Density-matrix conditions for a 12-site piece of the triangular lattice in the extended Hubbard model

The sites, with one orbital each, lie on a triangular grid:

   1       2
 3   4   5   6   7
   8   9      10
    11  12

The 19 nearest-neighbour bonds are 3–4–5–6–7, 8–9, 11–12, 1–3, 1–4, 2–5, 2–6, 3–8, 4–8, 4–9, 5–9, 6–10, 7–10, 8–11, 9–11 and 9–12. The Hamiltonian is H = −t Σ hᵢⱼ + U Σ nᵢ↑nᵢ↓ + V Σ (nᵢ − 1)(nⱼ − 1), where hᵢⱼ = Σσ (c†ᵢσ cⱼσ + h.c.) hops along a bond. Here t = 1, U = 4 and V = 1.5 on the bonds, so energies are in units of t.

We bound E₀, the lowest energy of this finite lattice model with 12 electrons and any spin, by minimizing ⟨H⟩ under conditions that every two-electron density matrix obeys. The dual solutions are verified in interval arithmetic.

Bounds are rounded outwards (lower ones down, upper ones up, after a tiny safety margin that can shift even round values). Gaps, gains and their percentages come from the printed numbers.

The one-electron levels are −3.680, −2.487, −1.732, −1.091, 0, 0.126, 1 (twice), 1.376, 1.637, 1.732 and 2.120, so 12 free electrons close a shell below a gap of 0.874. The best determinant found, which breaks spin symmetry with |n↑ − n↓| up to 0.55, gives E₀ ≤ −9.321 and a Lanczos vector of spin 0 over 853,776 determinants gives E₀ ≤ −10.726, a correlation energy of 1.405.

Averaged over spin rotations and the four permutations of the sites that preserve H, the one- and two-electron density matrices have 2169 distinct entries, which fix ⟨H⟩ and are tied by ⟨Σnᵢ⟩ = 12 and ⟨c†c(Σnᵢ − 12)⟩ = 0. Condition D asks for ⟨A†A⟩ ≥ 0 for every combination A of products cc, which gives blocks of 78 singlet and 66 triplet pairs. Alone, it lets all 66 electron pairs take the ground state of two electrons with the one-body terms divided by 11, after the products of charges are expanded. That energy is at least −1.5463 for a singlet and −1.5459 for a triplet, so E₀ ≥ 28.5 + 66×(−1.5463) = −73.5558. This puts 6.39 electrons in one orbital.

Q does the same for c†c†, and G for c†c less a constant, with 144 charge and 144 spin operators. T1 and T2 ask for ⟨A†A + AA†⟩ ≥ 0 with A made of ccc or of c†cc, in which three-electron terms cancel. Here their terms lie on at most two sites or on one of the 33 connected triples. Symmetry splits the blocks further.

conditions | largest block | seconds | E₀ ≥ | gap/correlation energy
DQ | 43 | 2.5 | −28.501 | 1265%
DG | 74 | 6.6 | −11.401 | 48%
DQG | 74 | 8.1 | −11.286 | 40%
DQG + T1 | 100 | 11 | −11.150 | 30%
DQG + T2 terms within a bond | 74 | 7.5 | −11.286 | 40%
DQG + T2 terms on any two sites | 206 | 12 | −11.219 | 35%
DQG + T1 + T2 | 308 | 33 | −10.995 | 19%

The optima found violate the missing conditions by these lowest eigenvalues, for A with a unit vector of coefficients over distinct products of spin orbitals.

optimum | Q (singlet, triplet) | G (charge, spin) | T1 (spin ½, 3/2) | T2 (spin ½, 3/2)
D | −4.9, −4.9 | −29, −32 | −4.9, −3.5 | −27, −27
DQ | imposed | −2.4, −1.5 | −0.50, −0.50 | −2.4, −1.5
DG | −0.066, −0.016 | imposed | −0.050, −0.0071 | −0.052, −0.025
DQG | imposed | imposed | −0.028, −0.016 | −0.033, −0.020
DQG + T1 | imposed | imposed | imposed | −0.019, −0.010

A most violated T2 operator at the DQG optimum has 0.2%, 68.7% and 31.1% of its weight on one, two and three sites. Of the 0.291 that T1 and T2 gain together, T1 alone brings 47% and T2 within bonds 0%. Taking one block out of DQG lowers its unrounded bound by 17.215 for G's charge block, 0.363 for G's spin block, 0.108 for D's singlets, 0.086 for Q's singlets, 0.012 for D's triplets and 0.007 for Q's triplets. Some of the uncertified optimal moments compare with the symmetry-averaged trial state's as follows.

moment | DQ | DQG | all five | trial state
⟨n₁⟩ | 1.000 | 1.120 | 1.137 | 1.160
⟨n₂⟩ | 1.000 | 1.040 | 1.026 | 1.022
⟨n₃⟩ | 1.000 | 0.926 | 0.920 | 0.900
⟨n₄⟩ | 1.000 | 0.904 | 0.893 | 0.874
⟨n₅⟩ | 1.000 | 1.055 | 1.062 | 1.076
⟨n₁↑n₁↓⟩ | 0.000 | 0.187 | 0.210 | 0.233
⟨n₂↑n₂↓⟩ | 0.000 | 0.147 | 0.148 | 0.154
⟨n₃↑n₃↓⟩ | 0.000 | 0.112 | 0.129 | 0.139
⟨n₄↑n₄↓⟩ | 0.000 | 0.120 | 0.143 | 0.151
⟨n₅↑n₅↓⟩ | 0.000 | 0.196 | 0.219 | 0.231
⟨h₁₃⟩ | 0.000 | 1.078 | 1.075 | 1.159
⟨h₁₄⟩ | 0.000 | 0.747 | 0.766 | 0.722
⟨h₂₅⟩ | 0.000 | 0.747 | 0.689 | 0.595
⟨h₂₆⟩ | 0.000 | 1.231 | 1.309 | 1.444
⟨h₃₄⟩ | 0.000 | 0.683 | 0.708 | 0.736
⟨S₁·S₃⟩ | 0.000 | −0.238 | −0.219 | −0.230
⟨S₁·S₄⟩ | 0.000 | −0.108 | −0.098 | −0.072
⟨S₂·S₅⟩ | 0.000 | −0.086 | −0.061 | −0.025
⟨S₂·S₆⟩ | 0.000 | −0.301 | −0.327 | −0.374
natural occupation 5 | 1.000 | 1.696 | 1.734 | 1.818
natural occupation 6 | 1.000 | 1.637 | 1.636 | 1.770
natural occupation 7 | 1.000 | 0.283 | 0.249 | 0.204
natural occupation 8 | 1.000 | 0.231 | 0.210 | 0.121

As the electron number N varies, the first three rungs give these lower bounds.

N | best determinant | trial spin | E₀ ≤ | DQ | DG | DQG | last gap/correlation energy
8 | −13.187 | 0 | −14.051 | −19.702 | −14.332 | −14.315 | 31%
9 | −13.526 | 1/2 | −14.428 | −22.311 | −14.835 | −14.822 | 44%
10 | −12.949 | 1 | −13.898 | −24.630 | −14.505 | −14.480 | 61%
11 | −11.499 | 1/2 | −12.711 | −26.783 | −13.375 | −13.315 | 50%
12 | −9.321 | 0 | −10.726 | −28.501 | −11.401 | −11.286 | 40%
13 | −6.557 | 1/2 | −7.723 | −23.132 | −8.625 | −8.370 | 55%
14 | −3.158 | 1 | −4.036 | −17.440 | −5.046 | −4.627 | 67%